Torsional levels of 5-phenyloxazole

Let φ be the O–C–C–C dihedral angle of 5-phenyloxazole (SMILES c1ccc(-c2cnco2)cc1). In cm⁻¹, on 2π-periodic functions,

H = −F d²/dφ² + V, F = 0.518, V = 502 − 623 cos 2φ + 105 cos 4φ + 16 cos 6φ.

V was fitted to MP2/def2-TZVP energies along a relaxed scan (rms error 2 cm⁻¹), and F to the inverse reduced moment of inertia; the rounded numbers define H. Let E₀ < E₁ < … be the levels whose states are even in φ and have period π. Bound the ground level E₀ and the spacings above it, and find what they prove about the shape of 5-phenyloxazole. All claims are about this model, not about experiment.

Bounds, including derived ones, the tabulated min U and any figure marked "at least" or "at most", are rounded outwards (lower ones down, upper ones up). Percentages come from the printed numbers.

Between 0° and 90°, V peaks at 90° (1214.0). The well at 0° has V = 0.00 and V″ = 236.00, so its harmonic quantum is √(2·0.518·236.00) = 15.64 and its harmonic ground level 7.82.

For any S(φ), Barta's inequality with exp S gives E₀ ≥ min U, where U = V − 0.518(S″ + S′²). A cosine series S makes U a polynomial in cos 2φ, whose minimum is checked by Sturm's theorem.

S = 4.8 cos 2φ gives U ≈ 478.13 − 613.05 cos 2φ + 128.87 cos 4φ + 16.00 cos 6φ, with the minimum 8.74 at 9°.

S = 13.542 cos 2φ − 2.124 cos 4φ gives a U with the minima 10.3801 at 8° and 10.3907 at 33°.

S = 11.47918 cos 2φ − 1.2081 cos 4φ − 0.1777 cos 6φ gives a U with the minima 10.45350 at 6° and 10.45358 at 18°.

cosines in S | best min U found | distance to the upper bound 10.462177, relative to the zero-point energy 10.5 | time
1 | 8.7 | 17% | 90 ms
2 | 10.380 | 0.78% | 100 ms
3 | 10.4534 | 0.084% | 200 ms
4 | 10.4600 | 0.021% | 300 ms
6 | 10.462111 | 0.00063% | 600 ms

Excited levels need another argument. Keep cos mφ for even m ≤ M. Within the omitted waves H ≥ 0.518m², and only the first 3 of them couple back, so a finite matrix bounds every level from below. That floor passes E₁ only from m ≈ √(63.26/0.518) = 11.1. The upper ends are Ritz values, and the results after this table use M = 40. Rows that would repeat the one above are left out.

M | E₀ | E₁ | time
8 | [−122, 12] | [12, 122] | 6 ms
16 | [−11, 11] | [10, 64] | 7 ms
24 | [10.462174, 10.462178] | [63.25837, 63.25888] | 10 ms
32 | [10.462176, 10.462177] | [63.258778, 63.258779] | 10 ms

In this table Barta's bound with 4 cosines is passed at M = 24. The lowest harmonic level, 7.82, is too low by at least 2.6.

With E₁ in [63.258778, 63.258779], the spacing E₁ − E₀ is 52.796 to 52.797. The same truncation works in the other sectors, where the bounds are subtracted before rounding. Among sin mφ with even m, the lowest level is 24.031 to 24.032 above E₀. Among cos mφ with odd m, the lowest level is at most 5×10⁻¹⁰ above E₀. Among sin mφ with odd m, the lowest level is 24.031 to 24.032 above E₀. E₀ is about 1203.5 below the lowest peak, at 90°.

Gaps and ratios use the printed bounds unless stated. Intermediate decimals and uncertified values are each rounded from full precision.